Charge transfer with six strictly correlated electrons on 11 sites of a square lattice

A finite lattice model has six electrons, at most one per site. The sites are A (1,0), B (0,1), C (1,1), D (2,1), E (0,2), F (1,2), G (2,2), H (3,2), J (0,3), K (1,3), L (2,3):

    A
  B C D
  E F G H
  J K L

The softened Coulomb pair energy 300/√(r² + 4) is rounded to w = 134, 122, 106, 100, 87, 83, 80 at squared distances r² = 1, 2, 4, 5, 8, 9, 10. For 0 ≤ x ≤ 0.9 the mean occupations are ρ = A 1 − x, B 0.5, C 0.3, D x, E 0.1 + x, F 0.4, G 0.5, H 0.6, J 0.8, K 0.8, L 1 − x. A plan is a mixture of configurations (lists of occupied sites) with these means, and V(x) is the least mean repulsion of any plan.

The pair energies are
    B   C   D   E   F   G   H   J   K   L
A 122 134 122 100 106 100  87  80  83  80
B     134 106 134 122 100  80 106 100  87
C         134 122 134 122 100 100 106 100
D             100 122 134 122  87 100 106
E                 134 106  83 134 122 100
F                     134 106 122 134 122
G                         134 100 122 134
H                              80 100 122
J                                 134 106
K                                     134

Lower bounds. For a potential u on the sites, let c be the least of repulsion minus summed u over the 462 configurations. Averaging over a plan gives V(x) ≥ c + Σ u_i ρ_i(x), a line of slope u_D + u_E − u_A − u_L. Each u below is optimal at the stated x, and a configuration that attains c is in brackets.
1. At x = 0, u = (0, 34, 81, 68, 62, 129, 119, 30, 43, 100, 91) has c = 1528 − 327 = 1201 (ABFHJL) and Σuρ = 382 + 39x, so V ≥ 1583 + 39x.
2. At x = 0.9, u = (0, 62, 100, 76, 121, 156, 117, 18, 77, 115, 70) has c = 1606 − 489 = 1117 (AEFGHJ) and Σuρ = 428.4 + 127x, so V ≥ 1545.4 + 127x.
3. Lines 1 and 2 cross at x ≈ 0.43, where u = (0, 45, 90, 68, 82, 131, 106, 16, 53, 104, 76) has c = 1528 − 324 = 1204 (ABGHJK) and Σuρ = 374.3 + 74x, so V ≥ 1578.3 + 74x.
4. Lines 1 and 3 cross at x ≈ 0.13, where u = (0, 43, 90, 68, 77, 130, 106, 17, 50, 101, 77) has c = 1528 − 317 = 1211 (ABFHJL) and Σuρ = 369.2 + 68x, so V ≥ 1580.2 + 68x.
5. Lines 2 and 3 cross at x ≈ 0.62, where u = (0, 58, 96, 60, 101, 136, 97, 1, 57, 101, 59) has c = 1624 − 416 = 1208 (ABEGKL) and Σuρ = 356.8 + 102x, so V ≥ 1564.8 + 102x.
6. Lines 1 and 4 cross at x ≈ 0.10, where u = (0, 34, 81, 68, 62, 128, 118, 29, 42, 99, 89) has c = 1528 − 322 = 1206 (ABFHJL) and Σuρ = 376.9 + 41x, so V ≥ 1582.9 + 41x.
7. Lines 3 and 4 cross at x ≈ 0.32, where u = (0, 43, 90, 68, 80, 131, 106, 16, 53, 104, 76) has c = 1528 − 322 = 1206 (ABGHJK) and Σuρ = 373.1 + 72x, so V ≥ 1579.1 + 72x.
8. Lines 3 and 5 cross at x ≈ 0.48, where u = (0, 51, 90, 62, 88, 131, 100, 4, 53, 98, 64) has c = 1621 − 399 = 1222 (ABFGJL) and Σuρ = 350.9 + 86x, so V ≥ 1572.9 + 86x.
9. Lines 2 and 5 cross at x ≈ 0.78, where u = (0, 61, 99, 63, 107, 142, 103, 4, 63, 107, 62) has c = 1624 − 443 = 1181 (ADEGJK) and Σuρ = 379.6 + 108x, so V ≥ 1560.6 + 108x.
10. Lines 4 and 7 cross at x ≈ 0.28, where u = (0, 43, 90, 68, 77, 131, 106, 16, 50, 101, 76) has c = 1528 − 316 = 1212 (ABFHJL) and Σuρ = 368 + 69x, so V ≥ 1580 + 69x.
11. Lines 5 and 8 cross at x ≈ 0.51, where u = (0, 58, 96, 60, 101, 136, 97, 1, 58, 102, 60) has c = 1624 − 418 = 1206 (ABEGKL) and Σuρ = 359.4 + 101x, so V ≥ 1565.4 + 101x.

Upper bounds. At both ends, and wherever the highest line changes, a plan attains it:
x = 0: 0.3 ABGJKL + 0.2 ACHJKL + 0.1 ABFHJL + 0.1 ABFHKL + 0.1 ACGJKL + 0.1 AEFHKL + 0.1 AFGHJL costs 0.3·1588 + 0.2·1546 + 0.1·1528 + 0.1·1585 + 0.1·1635 + 0.1·1613 + 0.1·1613 = 1583.
Lines 1 and 6, x = 0.1/2 = 0.05: 0.25 ABGJKL + 0.15 ACGJKL + 0.15 ACHJKL + 0.15 AEFHKL + 0.1 ABFHJL + 0.05 ABFHKL + 0.05 ABGHJL + 0.05 AFGHJK + 0.05 BDFHJL costs 0.25·1588 + 0.15·1635 + 0.15·1546 + 0.15·1613 + 0.1·1528 + 0.05·1585 + 0.05·1518 + 0.05·1622 + 0.05·1596 = 1584.95.
Lines 6 and 4, x = 2.7/27 = 0.1: 0.2 ABGJKL + 0.2 ACGJKL + 0.2 AEFHKL + 0.1 ABFHJL + 0.1 ABGHJK + 0.1 ACHJKL + 0.1 BDFHJL costs 0.2·1588 + 0.2·1635 + 0.2·1613 + 0.1·1528 + 0.1·1528 + 0.1·1546 + 0.1·1596 = 1587.
Lines 4 and 10, x = 0.2: 0.2 ABGHJK + 0.2 ACGJKL + 0.2 AEFHKL + 0.1 ABGJKL + 0.1 AEFHJL + 0.1 BCDJKL + 0.1 BDFHJL costs 0.2·1528 + 0.2·1635 + 0.2·1613 + 0.1·1588 + 0.1·1562 + 0.1·1640 + 0.1·1596 = 1593.8.
Lines 10 and 7, x = 0.9/3 = 0.3: 0.2 ABGHJK + 0.2 AEFHJL + 0.1 ACGJKL + 0.1 ADEFKL + 0.1 AEFHKL + 0.1 BCDJKL + 0.1 BCGHJK + 0.1 BDGJKL costs 0.2·1528 + 0.2·1562 + 0.1·1635 + 0.1·1665 + 0.1·1613 + 0.1·1640 + 0.1·1618 + 0.1·1656 = 1600.7.
Lines 7 and 3, x = 0.8/2 = 0.4: 0.2 ADEFKL + 0.2 AEFHJL + 0.2 BCGHJK + 0.1 ABGHJK + 0.1 AEGHJK + 0.1 BCDJKL + 0.1 BDGJKL costs 0.2·1665 + 0.2·1562 + 0.2·1618 + 0.1·1528 + 0.1·1565 + 0.1·1640 + 0.1·1656 = 1607.9.
Lines 3 and 8, x = 5.4/12 = 0.45: 0.2 BCGHJK + 0.15 ADEFKL + 0.15 AEFHJL + 0.15 AEGHJK + 0.1 BCDJKL + 0.1 BDFHJK + 0.05 ABGJKL + 0.05 ADEGJL + 0.05 BDEGKL costs 0.2·1618 + 0.15·1665 + 0.15·1562 + 0.15·1565 + 0.1·1640 + 0.1·1621 + 0.05·1588 + 0.05·1589 + 0.05·1685 = 1611.6.
Lines 8 and 11, x = 7.5/15 = 0.5: 0.2 ADEFKL + 0.2 AEGHJK + 0.2 BCGHJK + 0.1 AEFHJL + 0.1 BCDJKL + 0.1 BDEGJL + 0.1 BDFHJK costs 0.2·1665 + 0.2·1565 + 0.2·1618 + 0.1·1562 + 0.1·1640 + 0.1·1640 + 0.1·1621 = 1615.9.
Lines 11 and 5, x = 0.6: 0.2 BCGHJK + 0.1 ADEFKL + 0.1 ADEGJK + 0.1 AEFHJL + 0.1 AEGHJK + 0.1 BDEFKL + 0.1 BDEGJL + 0.1 BDFHJK + 0.1 CDEHJK costs 0.2·1618 + 0.1·1665 + 0.1·1624 + 0.1·1562 + 0.1·1565 + 0.1·1723 + 0.1·1640 + 0.1·1621 + 0.1·1624 = 1626.
Lines 5 and 9, x = 4.2/6 = 0.7: 0.2 CDEHJK + 0.1 ADEGJK + 0.1 AEFGJL + 0.1 AEGHJK + 0.1 BCGHJK + 0.1 BDEFHK + 0.1 BDEFKL + 0.1 BDEGJL + 0.1 BDFHJK costs 0.2·1624 + 0.1·1624 + 0.1·1658 + 0.1·1565 + 0.1·1618 + 0.1·1665 + 0.1·1723 + 0.1·1640 + 0.1·1621 = 1636.2.
Lines 9 and 2, x = 15.2/19 = 0.8: 0.2 BDEFHK + 0.2 CDEHJK + 0.1 AEFGJL + 0.1 AEGHJK + 0.1 BDEGJK + 0.1 BDEGJL + 0.1 BDFHJK + 0.1 CDEGJK costs 0.2·1665 + 0.2·1624 + 0.1·1658 + 0.1·1565 + 0.1·1685 + 0.1·1640 + 0.1·1621 + 0.1·1723 = 1647.
x = 0.9: 0.2 BDEFHK + 0.2 BDEGJK + 0.2 CDEHJK + 0.1 AEFGHJ + 0.1 BDEGJL + 0.1 CDEGJK + 0.1 DEFHJK costs 0.2·1665 + 0.2·1685 + 0.2·1624 + 0.1·1606 + 0.1·1640 + 0.1·1723 + 0.1·1680 = 1659.7.
Mixing neighbouring plans attains it in between, so V is exact throughout. Its greatest sag below its end-to-end chord is 9.75, and relative to that the largest gap was 105% with 2 lines, 40% with 3 or 4, 4.7% with 5 to 8 and 0.96% with 9 or 10.

At a kink two potentials are optimal, so their difference stops a combination of counts n from fluctuating:
x | slope | in every optimal plan
0.05 | 39 → 41 | n(ABCDE) − n(L) = 1
0.1 | 41 → 68 | 27n(E) + 21n(BC) + 20n(J) + 14n(FK) + 12n(AD) = 67, and also n(EJ) = 1
0.2 | 68 → 69 | n(F) − n(HL) = −1
0.3 | 69 → 72 | n(EJK) = 2
0.4 | 72 → 74 | n(BE) = 1
0.45 | 74 → 86 | n(BE) − n(DGK) − 2n(HL) = −3
0.5 | 86 → 101 | 16n(E) + 10n(B) + 9n(C) + 8n(FJ) + 7n(K) + 3n(A) + n(D) − n(L) = 34, and also n(AB) = 1
0.6 | 101 → 102 | n(JKL) = 2
0.7 | 102 → 108 | n(EFGJK) − n(A) = 3
0.8 | 108 → 127 | 14n(A) + 13n(BC) + 6n(KL) + n(D) = 20, and also n(KL) = 1
For any bias b between 41 and 68, V(x) − bx is least at x = 0.1.